Free energy of the general five-state clock model on the kagome lattice

The infinite kagome lattice has sites A, B and C in each cell (x,y). The bonds are A–B, A–B(−1,0), A–C, A–C(0,−1), B–C, B–C(1,−1) and their translates, where a bare letter means cell 0. Each site has an arrow at 0 to 4 times 72°. δᵢⱼ is 1 for parallel arrows, aᵢⱼ is 1 for arrows 72° apart, and both are otherwise 0. The Boltzmann weight has a factor (3/5)^δᵢⱼ · (1/3)^aᵢⱼ for each bond. Z sums these weights on a box of N sites with free boundaries. Bound p = lim (ln Z)/N, which is −βf per site.

Bounds are rounded outwards (lower ones down, upper ones up). Gaps and percentages come from the printed numbers.

Give the states 0, 1, 2, 3, 4 independent probabilities (2/9, 13/63, 10/63, 16/63, 10/63) on every site. By Gibbs–Bogoliubov, p is at least any state's entropy plus its mean log weight, here 1.59227 + 0.41371 ln(3/5) + 0.77803 ln(1/3), so p ≥ 0.5261.

Order the sites by y, then x, then letter, and write the weight as a product of one factor W per site, which depends on that site and on a few earlier ones, its shield. Summing over the last site turns its W into a number R(shield), and so on backwards, so each site multiplies Z by between min R and max R. Moving a positive factor from some sites in one W to their translates in another leaves p unchanged, and can make R more even. Each site is numbered 0, and its shield 1, 2, … is the first k of its list.
A: B(−1,0), C(0,−1), C(1,−1), C(−1,0), C(2,−1), C(−2,0)
B: A, C(1,−1), C(2,−1), C(−1,0), C(3,−1), C(−2,0)
C: B, A, C(−1,0), C(2,−1), C(−2,0), C(1,−1)
Shield states are listed up to rotations and reflections of all the spins together.

With nothing moved, only the sites that interact with site 0 matter.
A: W = (3/5)^(δ₀₁ + δ₀₂) · (1/3)^(a₀₁ + a₀₂), so R(00) = 9/25 + 2×1/9 + 2 = 581/225, R(01) = 2×1/5 + 2×1/3 + 1 = 31/15, R(02) = 2×3/5 + 1/9 + 2×1/3 = 89/45.
B: W = (3/5)^(δ₀₁ + δ₀₂) · (1/3)^(a₀₁ + a₀₂), so R(00) = 9/25 + 2×1/9 + 2 = 581/225, R(01) = 2×1/5 + 2×1/3 + 1 = 31/15, R(02) = 2×3/5 + 1/9 + 2×1/3 = 89/45.
C: W = (3/5)^(δ₀₁ + δ₀₂) · (1/3)^(a₀₁ + a₀₂), so R(00) = 9/25 + 2×1/9 + 2 = 581/225, R(01) = 2×1/5 + 2×1/3 + 1 = 31/15, R(02) = 2×3/5 + 1/9 + 2×1/3 = 89/45.
Hence 89/45 × 89/45 × 89/45 ≤ e^(3p) ≤ 581/225 × 581/225 × 581/225, and 0.681 ≤ p ≤ 0.949.

At k = 2, move factors from 1,2 of A to 0,2 of B and 1,2 of C to 0,1 of B.
A: W = (3/5)^(δ₀₁ + δ₀₂) · (1/3)^(a₀₁ + a₀₂) · (10/13)^δ₁₂ · (20/21)^a₁₂, so R(00) = 18/65 + 2×10/117 + 2×10/13 = 1162/585, R(01) = 2×4/21 + 2×20/63 + 20/21 = 124/63, R(02) = 2×3/5 + 1/9 + 2×1/3 = 89/45.
B: W = (3/5)^(δ₀₁ + δ₀₂) · (1/3)^(a₀₁ + a₀₂) · (13/10)^(δ₀₁ + δ₀₂) · (21/20)^(a₀₁ + a₀₂), so R(00) = 0.6084 + 2×0.1225 + 2 ≈ 2.853, R(01) = 2×0.273 + 2×0.350 + 1 = 2.246, R(02) = 2×0.780 + 0.123 + 2×0.350 = 2.383.
C: W = (3/5)^(δ₀₁ + δ₀₂) · (1/3)^(a₀₁ + a₀₂) · (10/13)^δ₁₂ · (20/21)^a₁₂, so R(00) = 18/65 + 2×10/117 + 2×10/13 = 1162/585, R(01) = 2×4/21 + 2×20/63 + 20/21 = 124/63, R(02) = 2×3/5 + 1/9 + 2×1/3 = 89/45.
Hence, rounding outwards, 124/63 × 2.246 × 124/63 ≤ e^(3p) ≤ 1162/585 × 2.854 × 1162/585, and 0.721 ≤ p ≤ 0.808.

At k = 3, move factors from 1,2 of A to 0,2 of B; 1,2 of B to 0,3 of A and 1,2 of C to 0,1 of B.
A: W = (3/5)^(δ₀₁ + δ₀₂) · (1/3)^(a₀₁ + a₀₂) · (13/17)^δ₁₂ · (31/26)^δ₀₃ · (27/29)^a₁₂ · (16/17)^a₀₃, so R(000) = 2.018, R(001) = 1.930, R(002) = 0.275 + 0.080 + 0.912 + 0.720 + 0.085 = 2.072, R(010) = R(011) = 1.931, R(012) = R(014) = 0.1862 + 0.1753 + 0.3700 + 0.8763 + 0.3103 ≈ 1.918, R(013) = 2.067, R(020) = R(022) = 2.067, R(021) = 1.929, R(023) = R(024) = 1.987.
B: W = (3/5)^(δ₀₁ + δ₀₂) · (1/3)^(a₀₁ + a₀₂) · (17/13)^(δ₀₁ + δ₀₂) · (26/31)^δ₁₂ · (29/27)^a₀₂ · (17/16)^a₁₂ · (23/22)^a₀₁, so R(000) = R(001) = R(002) = 0.5163 + 2×0.1046 + 2×0.8387 ≈ 2.403, R(020) = R(021) = R(022) = R(023) = R(024) = 2×0.785 + 0.125 + 0.358 + 0.348 = 2.401, and otherwise R = 2.402.
C: W = (3/5)^(δ₀₁ + δ₀₂) · (1/3)^(a₀₁ + a₀₂) · (13/17)^δ₁₂ · (22/23)^a₁₂, so R(000) = R(001) = R(002) = 0.275 + 2×0.085 + 2×0.765 = 1.975, R(020) = R(021) = R(022) = R(023) = R(024) = 2×0.6000 + 0.1111 + 2×0.3333 ≈ 1.978, and otherwise R = 1.977.
Hence, rounding outwards, 1.918 × 2.400 × 1.974 ≤ e^(3p) ≤ 2.072 × 2.404 × 1.978, and 0.735 ≤ p ≤ 0.763.

Next, arbitrary moved factors are optimized for each side separately, the lower one by a local search. The upper bound is then the Markov entropy decomposition, which replaces the entropy per site by that of a site given its shield. Gaps are relative to Δ = p − 0.5262, the gain over uniformly random states, which is 0.223 at the midpoint of the best bounds.
k | shield states | p ≥ | p ≤ | gap/Δ | time
2 | 9 | 0.723 | 0.805 | 37% | 0.2 s
3 | 39 | 0.7454 | 0.7546 | 4.1% | 0.2 s
4 | 189 | 0.7478 | 0.7525 | 2.1% | 2 s
5 | 939 | 0.7490 | 0.7503 | 0.58% | 13 s
6 | 4,689 | 0.74955 | 0.74984 | 0.13% | 28 s

Adding C(1,−1) for A, C(2,−1) for B and C(−1,0) for C at k = 3 divides the gap by 8.9, while adding C(−1,0) for A, C(−1,0) for B and C(2,−1) for C at k = 4 removes 49% of it. The Bethe approximation, 0.7581, lies 3.7% of Δ above the best upper bound. At k = 4, the upper bound is 0.949 with nothing moved, no better with one-site factors, 0.7551 with pairs and 0.7525 with triples, as with all factors.

The local distribution that attains the k = 6 upper bound has, uncertified, ⟨δᵢⱼ⟩ = 0.226 and ⟨aᵢⱼ⟩ = 0.199, against 0.207 and 0.389 in the product state. With the weight (1/3)^(aᵢⱼ) changed to w^(aᵢⱼ), the bounds on p are these.
w | product state ≥ | k = 4 ≥ | k = 4 ≤
1/8 | 0.227 | 0.479 | 0.523
1/5 | 0.299 | 0.579 | 0.600
1/4 | 0.367 | 0.644 | 0.656
1/3 | 0.526 | 0.7478 | 0.7525
2/5 | 0.672 | 0.8281 | 0.8304
1/2 | 0.850 | 0.9437 | 0.9448
2/3 | 1.080 | 1.12449 | 1.12495